²⁶Al in the d5/2–s1/2 shell model with a contact force

²⁶Al is modelled as five protons and five neutrons outside an inert ¹⁶O core, in the finite basis of the orbits 0d5/2 and 1s1/2 at ε = 0 and 0.9 MeV. They interact only through the contact force −C b³ δ(r₁ − r₂), for oscillator orbitals of length b, with C = 40 MeV for pairs of isospin 0 and 60 MeV for isospin 1. Bound the ground-state energy E, the lowest of 388 levels.

Bounds are rounded outwards (lower ones down, upper ones up). Gaps come from the printed numbers, and each set of other percentages is rounded to sum to 100%.

Diagonal elements of the interaction V, in MeV:
d5/2–d5/2, J = 0…5: −3.00, −1.09, −0.69, −0.61, −0.29, −0.95
d5/2–s1/2, J = 2, 3: −0.32, −0.79 (T = 0) and −0.71, 0 (T = 1)
s1/2–s1/2, J = 0, 1: −2.44, −1.63
Between J = 0 pairs in d5/2, s1/2, V ≈ [−3.00, −1.03; −1.03, −2.44].

Average over all determinants of protons (d5/2)⁵, neutrons (d5/2)⁵. Pair counts times means of the unrounded V, isospin 0 then 1, are (175/12)·(−0.8572) + (365/12)·(−0.6000) for d5/2–d5/2. With Σε = 0, this centroid gives E ≤ −30.75.

H is the sum over 45 pairs of V + (ε₁ + ε₂)/9, whose lowest eigenvalues, with their (J, T), are at least −3.720 (0, 1), −1.756 (1, 0), −1.522 (0, 1) and −1.130 (2, 1). So E ≥ 45·(−3.720) ≥ −167.40. By Yang's bound one pair state holds at most 10·8/(2·16) = 5/2 pairs, so filling the multiplets gives E ≥ (15/2)·(−3.720) + (15/2)·(−1.756) + (15/2)·(−1.522) + (45/2)·(−1.130) ≥ −77.91.

Minimizing ⟨H⟩ over two-body density matrices that obey necessary conditions gives a lower bound. Coupled to good angular momentum, the matrix has 16 entries. D, Q and G require ⟨O†O⟩ ≥ 0 for O = aa, a†a† and a†a, and T1 and T2 require ⟨O†O + OO†⟩ ≥ 0 for a†a†a† and a†a†a, in blocks labelled by the rank and isospin of O. Where a row's optimum clearly violates a block not yet imposed, one is named.
conditions | blocks, largest size | E ≥ | gap | violated eigenvalue | time
D | 8, 2 | −167.36 | 3257% | G(1, 0): −6.5 | 10 ms
DQ | 16, 2 | −72.98 | 938% | G(1, 0): −1.9 | 20 ms
DG | 20, 3 | −40.28 | 134% | Q(3, 0): −0.25 | 20 ms
DQG | 28, 3 | −38.63 | 94% | T2(5/2, 1/2): −0.12 | 20 ms
+T1 | 40, 6 | −38.58 | 92% | T2(3/2, 1/2): −0.12 | 40 ms
+T2 | 55, 18 | −36.44 | 40% | – | 90 ms
From above, Hartree–Fock (80 ms) gives −31.39 and diagonalization (388 states, 30 ms) gives −34.82. So −36.44 ≤ E ≤ −34.82 MeV, with the lower bound from the +T2 row, whose own certificate isn't printed. Gaps to that upper bound are shares of 4.07 MeV, the trial state's gain below the centroid.

In the trial state, the DQG certificate's squares make up its gap of 3.81 MeV (G 88%, Q 12%). Of its 12 G blocks, these matter most. Listed, from unrounded values, are the lowest eigenvalue at the DQ optimum, the MeV lost if the block is dropped, its squares' value in the trial state, and the main transitions in its leading square.
block | eigenvalue | loss | value | transitions
(0, 1) | 0.92 | 3.9 | 1.19 | 81% d5/2→d5/2, 19% s1/2→s1/2
(1, 0) | −1.88 | 3.8 | 0.05 | 92% d5/2→d5/2, 8% s1/2→s1/2
(3, 0) | −1.60 | 1.7 | 0.16 | 76% d5/2→d5/2, 14% s1/2→d5/2, 10% d5/2→s1/2
(2, 0) | −1.60 | 1.2 | 0.17 | 56% s1/2→d5/2, 44% d5/2→s1/2
(1, 1) | −0.31 | 0.71 | 1.01 | 64% s1/2→s1/2, 36% d5/2→d5/2
(5, 0) | −1.37 | 0.40 | 0.08 | 100% d5/2→d5/2
(3, 1) | −0.27 | 0.22 | 0.66 | 54% d5/2→d5/2, 27% s1/2→d5/2, 19% d5/2→s1/2

The orbits' occupations (uncertified), and the number of pairs in the fullest J = 0 isotriplet, with I the total spin:
optimum | d5/2 | s1/2 | pairs | ⟨I²⟩
DQ | 7.88 | 2.12 | 15.71 | −149.9
DQG | 7.76 | 2.24 | 3.74 | 0.0
+T1 | 7.63 | 2.37 | 3.70 | 0.0
+T2 | 8.40 | 1.60 | 3.40 | 0.1
Hartree–Fock | 9.92 | 0.08 | 2.13 | 5.5
diagonalization | 7.89 | 2.11 | 3.24 | 0

With ⟨H⟩ ≤ −34.82 added, the last rung proves that the lowest state has, on average, 6.14 to 9.77 nucleons in d5/2 and 0.23 to 3.86 in s1/2. So d5/2 holds at least 0.23 fewer than the 10 of simple filling.